Ising triangular-lattice fragment of four spins with a mode that stretches two bonds

With Pauli matrices X, Y, Z, and no cut-off on the quanta, whose energy is the unit,
H = h + a†a + gV(a + a†), g = 0.8,
h = X₁ + X₂ + X₃ + X₄ − 0.25(Z₁Z₂ + Z₂Z₃ + Z₂Z₄ + Z₃Z₄),
V = Z₁Z₂ + Z₃Z₄.
Enclose the lowest energy E.

Bounds are rounded outwards (lower ones down, upper ones up). Gaps come from the printed numbers.

h has the lowest level −4.069. With |A|² = A†A, dropping |a + gV|² leaves h − 0.64V² ≥ −5.587, where
V² = 2 + 2Z₁Z₂Z₃Z₄.
The bound ignores the commutators
C = [h, V] = −2i(Y₁Z₂ + Z₁Y₂ + Y₃Z₄ + Z₃Y₄),
D = [V, C] = −4(X₁ + X₂ + X₃ + X₄),
C†C = 16 + 8(X₁X₂ + X₃X₄) + 8(Y₁Z₂Y₃Z₄ + Y₁Z₂Z₃Y₄ + Z₁Y₂Y₃Z₄ + Z₁Y₂Z₃Y₄).

Eigenstates have ⟨[H, Va]⟩ = ⟨(C − V)a − gV²⟩ = 0. Adding cg times this and its adjoint turns the square into |a + g(1 − c)V − gcC|², and leaves h − g²[(1 + c²)V² − c(1 − c)D + c²C†C]. Its lowest level, a lower bound on E for any c, is at least −5.191 at c = 0.05, −4.933 at 0.1, −4.831 at 0.15, −4.966 at 0.2 and −5.563 at 0.25 (near the best of eleven values tried, 8 ms in all). For c = 0.15 the operator is
h − 0.6544V² + 0.0816D − 0.0144C†C = −1.5392 + 0.6736(X₁ + X₂ + X₃ + X₄) − 0.1152(X₁X₂ + X₃X₄) − 0.25(Z₁Z₂ + Z₂Z₃ + Z₂Z₄ + Z₃Z₄) − 0.1152(Y₁Z₂Y₃Z₄ + Y₁Z₂Z₃Y₄ + Z₁Y₂Y₃Z₄ + Z₁Y₂Z₃Y₄) − 1.3088Z₁Z₂Z₃Z₄.

The adiabatic bound works with the coordinate q = (a + a†)/2 instead. The zero-point energy of an oscillator of frequency κ gives a†a ≥ (1 − κ²)q² − (1 − κ)/2, and what is left can be minimized at each q. The lowest level of h + 1.6qV is concave in q, so it lies above its chords, and its slope is at most 3.2 in size. At q = −2, −1.75, …, 2 it is at least −8.152, −7.454, −6.781, −6.143, −5.551, −5.024, −4.583, −4.256, −4.069, −4.04, −4.17, −4.444, −4.837, −5.323, −5.879, −6.486, −7.132. With κ = 0.15 the worst piece is −2.953 + 2.552q + 0.9775q² − 0.425, at q ≈ −1.305, so E ≥ −5.044. A finer and wider grid gives −5.041 at κ = 0.15, and a coherent state at q = −1.25 gives E ≤ −4.579.

Ritz gives −4.365 with 1 quantum, −4.508 with 2, −4.652 with 4 and −4.69645 with 8. From below, E ≥ x if every 16×16 pivot Fₙ = h + n − x − (n + 1)g²VFₙ₊₁⁻¹V is positive, where a completed square shows Fₙ ≥ n/2 for large n. With that and Ritz at 25 quanta, E is in [−4.6969596, −4.6969595] (40 ms). Relative to the shift from h's level (≈ 0.628) the gaps are 142% (square), 21% (commutator) and 55% (adiabatic).

uncertified means | h | V² | D | C†C
lowest level at c = 0 | −3.87 | 2.69 | 14.56 | 22.31
at c = 0.15 | −3.57 | 2.92 | 12.35 | 25.03
Ritz state, with ⟨a†a⟩ ≈ 1.2 | −3.26 | 2.97 | 10.95 | 30.03

As g varies, with the lower bounds on the left:
g | square | commutator (c) | adiabatic (κ) | E | coherent state
0.2 | −4.152 | −4.102 (0.15) | −4.146 (0.9) | [−4.089, −4.088] | −4.071
0.4 | −4.409 | −4.206 (0.15) | −4.279 (0.7) | [−4.154, −4.153] | −4.086
0.6 | −4.872 | −4.412 (0.15) | −4.512 (0.4) | [−4.300, −4.299] | −4.153
0.8 | −5.587 | −4.831 (0.15) | −5.041 (0.15) | [−4.697, −4.696] | −4.579
1.2 | −7.991 | −7.337 (0.1) | −7.668 (0.05) | [−7.201, −7.200] | −7.178
1.6 | −11.922 | −11.501 (0.05) | −11.961 (0) | [−11.468, −11.467] | −11.459